Bounds on the spin states of two spin-3/2 ions bridged by a radical ligand

The cluster has seven orbitals and seven electrons, with model parameters in eV:
- ions A and B: orbitals d₁, d₂ and d₃ at ε = −18.5; U = 8, J = 1
- ligand L: orbital π at ε = −0.5; U = 3
Each atom has Σ εᵢnᵢ + U Σ nᵢ↑nᵢ↓, plus Kanamori's (U − 5J/2)nᵢnⱼ − 2J Sᵢ·Sⱼ + J(c†ᵢ↑c†ᵢ↓cⱼ↓cⱼ↑ + h.c.) for each pair of its orbitals. The hopping −t Σσ (c†ᵢσ cⱼσ + h.c.) has t = 0.5 for A(d₁)–L(π) and B(d₁)–L(π); t = 0.1 for A(d₁)–B(d₁).

E(S) is this finite model's lowest energy with total spin S, measured from −81.5 eV, the rounded minimum without hopping. Which spin is lowest, and how much of the Hilbert space does a proof need?

Bounds are rounded outwards (lower ones down, upper ones up, after a tiny safety margin that can shift even round values). Differences and percentages come from the printed numbers.

Write n(s) for an atom with n electrons and spin s. The atomic multiplets used below are
- A and B: 2(1) at −32; 2(0) at −30; 3(3/2) at −40.5; 3(1/2) at −37.5; 4(1) at −39; 4(0) at −37
- L: 0(0) at 0; 1(1/2) at −0.5; 2(0) at 2

Sort the states of spin S into classes by the multiplet on each atom, merging classes that differ by a symmetry of the bond pattern. If a state's parts have lengths xₖ, then ⟨H⟩ ≥ Σ fₖxₖ² − 2Σ τₖₗxₖxₗ, where fₖ is class k's atomic energy and τₖₗ, for l < k, is the norm of the hopping between two classes. So this comparison matrix's lowest eigenvalue bounds E(S) from below. H also conserves the parity of the electron count in each of {A(d₁), L(π), B(d₁)}, A(d₂), A(d₃), B(d₂) and B(d₃), so each parity sector can have its own matrix, and E(S) is at least the least of their bounds. Numerically a lowest state lies in (odd, odd, odd, odd, odd) for S = 1/2 and 5/2. There the matrix has 13 classes for S = 1/2 and five classes for S = 5/2. Hopping within a class lowers f by the amount shown.

class | A L B | f | τ to earlier rows, S = 1/2 | τ to earlier rows, S = 5/2 | x² at the bound, S = 5/2 | true weight
1 | 3(3/2) 1(1/2) 3(3/2) | 0 | – | – | 0.878 | 0.881
2 | 4(1) 0(0) 3(3/2) | 2 | 0.645 to 1, 0.0333 within | 0.764 to 1, 0.100 within | 0.113 | 0.113
3 | 3(3/2) 1(1/2) 3(1/2) | 3 | 0.408 to 2 | 0.408 to 2 | 0.003 | 0.002
4 | 4(1) 0(0) 3(1/2) | 5 | 0.0943 to 2, 0.577 to 3, 0.0333 within | no such state | – | –
5 | 3(1/2) 1(1/2) 3(1/2) | 6 | 0.500 to 4 | no such state | – | –
6 | 4(0) 0(0) 3(1/2) | 7 | 0.100 to 4, 0.866 to 5, 0.100 within | no such state | – | –
7 | 4(1) 1(1/2) 2(1) | 10 | 0.163 to 1, 0.500 to 2, 0.0943 to 3, 0.500 to 4, 0.115 to 5 | 0.115 to 1, 0.500 to 2, 0.163 to 3 | 0.0009 | 0.0004
8 | 3(3/2) 2(0) 2(1) | 11 | 0.645 to 1, 0.408 to 3, 0.500 to 7, 0.0333 within | 0.764 to 1, 0.408 to 3, 0.500 to 7, 0.100 within | 0.005 | 0.004
9 | 4(0) 1(1/2) 2(1) | 12 | 0.115 to 3, 0.0817 to 5, 0.500 to 6 | no such state | – | –
10 | 4(1) 1(1/2) 2(0) | 12 | 0.115 to 3, 0.500 to 4, 0.0817 to 5 | no such state | – | –
11 | 3(1/2) 2(0) 2(1) | 14 | 0.577 to 3, 0.500 to 5, 0.500 to 7, 0.0943 to 8, 0.500 to 9, 0.0333 within | no such state | – | –
12 | 4(0) 1(1/2) 2(0) | 14 | 0.200 to 5, 0.500 to 6 | no such state | – | –
13 | 3(1/2) 2(0) 2(0) | 16 | 0.866 to 5, 0.500 to 10, 0.100 to 11, 0.500 to 12, 0.100 within | no such state | – | –

With their entries unrounded, the matrices' lowest eigenvalues are at least −0.2453 and −0.3329. Next, keep all states below a cut in f. Alone they give an upper bound. Keeping their coupling to the rest, whose own block is replaced by floors from its comparison matrix, gives a lower bound. For S = 5/2 the cuts keep 2, 8, 24, 24 and 48 of 48 states. The last row is a verified diagonalization, and the others took 4.6 s in all.

method | E(1/2) | E(3/2) | E(5/2) | E(7/2)
classes by charge alone | ≥ −0.409 | ≥ −0.413 | ≥ −0.409 | ≥ −0.001
classes by multiplet | ≥ −0.250 | ≥ −0.296 | ≥ −0.337 | ≥ −0.001
classes by multiplet and parity | ≥ −0.246 | ≥ −0.291 | ≥ −0.333 | ≥ −0.001
cut at 1 eV | [−0.246, 0.001] | [−0.291, 0.001] | [−0.333, 0.001] | [−0.001, 0.001]
cut at 3 eV | [−0.246, −0.192] | [−0.291, −0.231] | [−0.328, −0.268] | [−0.001, 0.001]
cut at 6 eV | [−0.242, −0.197] | [−0.283, −0.236] | [−0.328, −0.274] | [−0.001, 0.001]
cut at 10 eV | [−0.237, −0.197] | [−0.283, −0.236] | [−0.328, −0.274] | [−0.001, 0.001]
cut at 16 eV | [−0.237, −0.236] | [−0.282, −0.281] | [−0.327, −0.326] | [−0.001, 0.001]
all states | [−0.2361, −0.2360] | [−0.2815, −0.2814] | [−0.3262, −0.3261] | [−0.0001, 0.0001]

For S = 5/2 the multiplet bound in the sector shown misses the last row's upper end by 0.0068 eV, or 2.1% of |E(5/2)|, which measures the gain from hopping. Making the true state's couplings between classes all negative changes nothing, so the slack comes from its parts not attaining the norms and floors. The ground state is a sextet, and the quartet is 44.6 to 44.8 meV higher. Given its upper bound, the rows down to classes by multiplet already exclude the other spins shown.

With every hopping scaled, the bound by multiplet and parity and a numerical eigenvector give these brackets.

factor | E(1/2) | E(3/2) | E(5/2) | E(7/2) | width/|E(5/2)|
0.25 | [−0.01566, −0.01548] | [−0.01875, −0.01855] | [−0.02181, −0.02162] | [−0.00001, 0.00001] | 0.88%
0.5 | [−0.0626, −0.0613] | [−0.0748, −0.0735] | [−0.0868, −0.0857] | [−0.00001, 0.00001] | 1.3%
1.5 | [−0.533, −0.503] | [−0.627, −0.593] | [−0.699, −0.680] | [−0.00001, 0.00001] | 2.8%
2 | [−0.909, −0.843] | [−1.064, −0.981] | [−1.148, −1.110] | [−0.00001, 0.00001] | 3.4%